Random pinning in a harmonic Kekulé honeycomb lattice: the zero-point energy

Atoms of mass 1 on the infinite Kekulé honeycomb lattice (disjoint hexagons, joined by link bonds) have one displacement x each. A site has 2 hexagon bonds and 1 link bond. A bond costs ½K(x_i − x_j)², with K = 2 (hexagon) and 1 (link), and each site has a tether 4x². Independently, with probability 1/2, each tether has its stiffness multiplied by 9.
Bound the quantum ground-state energy per atom, e, with ħ = 1.

Bounds and ranges, including those in percent, are rounded outwards (lower ends down, upper ends up). Gaps and other percentages come from the printed bounds.

Let ξ = 1 or 9 be the factor on a tether's stiffness, so that ξ_k = ⟨ξᵏ⟩ = 5, 41, 365, 3281. With D the force-constant matrix in mass-weighted coordinates, e = ½ tr √D per atom. This is 1.790437 to 1.790438 if every ξ = 1, and 4.386649 to 4.386650 if every ξ = 9. It is jointly concave in the ξ's and, as a trace norm, jointly convex in their square roots. By Jensen's inequality, the uniform crystal with ξ = 5 gives e ≤ 3.353, and that with ξ = 4 = ⟨√ξ⟩² gives e ≥ 3.038. Raising one ξ lowers D^(−1/2), and with it the slope of e in any other, so e is also concave in the probability. Two pure domains thus give e ≥ 1/2 × 1.790437 + 1/2 × 4.386649 ≥ 3.088.

At most μ₀ = 1 mode per atom can have ω > 0. The moments μ_k = tr Dᵏ per atom are sums over closed walks on the atoms. Staying has the weight (5 + 8ξ)/m, and stepping along a bond −K/m. Using one tether j times brings a factor ξ_j:
μ₁ = 5 + 8ξ₁ = 45
μ₂ = 34 + 80ξ₁ + 64ξ₂ = 3058
μ₃ = 260 + 816ξ₁ + 960ξ₂ + 512ξ₃ = 230580
μ₄ = 2104 + 8320ξ₁ + 11904ξ₂ + 1152ξ₁² + 10240ξ₃ + 4096ξ₄ = 17737144

Now 2e sums ω over the modes, and μ_k sums ω²ᵏ. By Hölder's inequality, e ≤ ½√(μ₀μ₁) ≤ 3.3542 and e ≥ ½√(μ₁³/μ₂) ≥ 2.7294. Polynomials that are nonnegative for ω ≥ 0 and have no odd power beyond ω, summed over the modes, do better:
(ω − 4)²(ω − 9)²(ω² + 26ω + 205) = ω⁶ − 230ω⁴ + 26365ω² − 158184ω + 265680 ≥ 0, so 316368e ≤ 265680μ₀ + 26365μ₁ − 230μ₂ + μ₃, or e ≤ 3.0956.
ω(ω − 4)²(ω − 9)²(205ω³ + 5330ω² + 48109ω + 158184) = 205ω⁸ − 41066ω⁶ + 2758285ω⁴ − 85710960ω² + 205006464ω ≥ 0, so 410012928e ≥ 85710960μ₁ − 2758285μ₂ + 41066μ₃ − 205μ₄, or e ≥ 3.0609.

Such polynomials with n double roots need the moments up to μ_2n, and the best roots are Gauss nodes. The moments are exact, from an expansion in the fluctuations of ξ with the listed number of terms.
n | μ_2n/μ_(2n−1) | terms | e ≥ | e ≤ | gap/upper bound | seconds from n − 1 to n
2 | 76.9 | 17 | 3.0784 | 3.0923 | 0.45% | 0.002
3 | 77.3 | 50 | 3.0868 | 3.0911 | 0.14% | 0.002
4 | 77.5 | 137 | 3.090251 | 3.090429 | 0.0058% | 0.003
5 | 77.6 | 365 | 3.090362 | 3.090422 | 0.0019% | 0.005
6 | 77.7 | 950 | 3.090414 | 3.090417 | 0.000097% | 0.008
In all, 3.090414 ≤ e ≤ 3.090417.

The random mixture lies 0.060% to 0.061% above two pure domains. At other probabilities, with n = 14:
probability | μ₁ | μ₂ | e ≥ | e ≤ | excess over domains
0.1 | 19.4 | 754 | 2.050739 | 2.050740 | 0.033% to 0.034%
0.25 | 29 | 1618 | 2.440903 | 2.440904 | 0.057% to 0.058%
0.75 | 61 | 4498 | 3.738992 | 3.738993 | 0.037% to 0.038%
0.9 | 70.6 | 5362 | 4.127696 | 4.127697 | 0.016% to 0.017%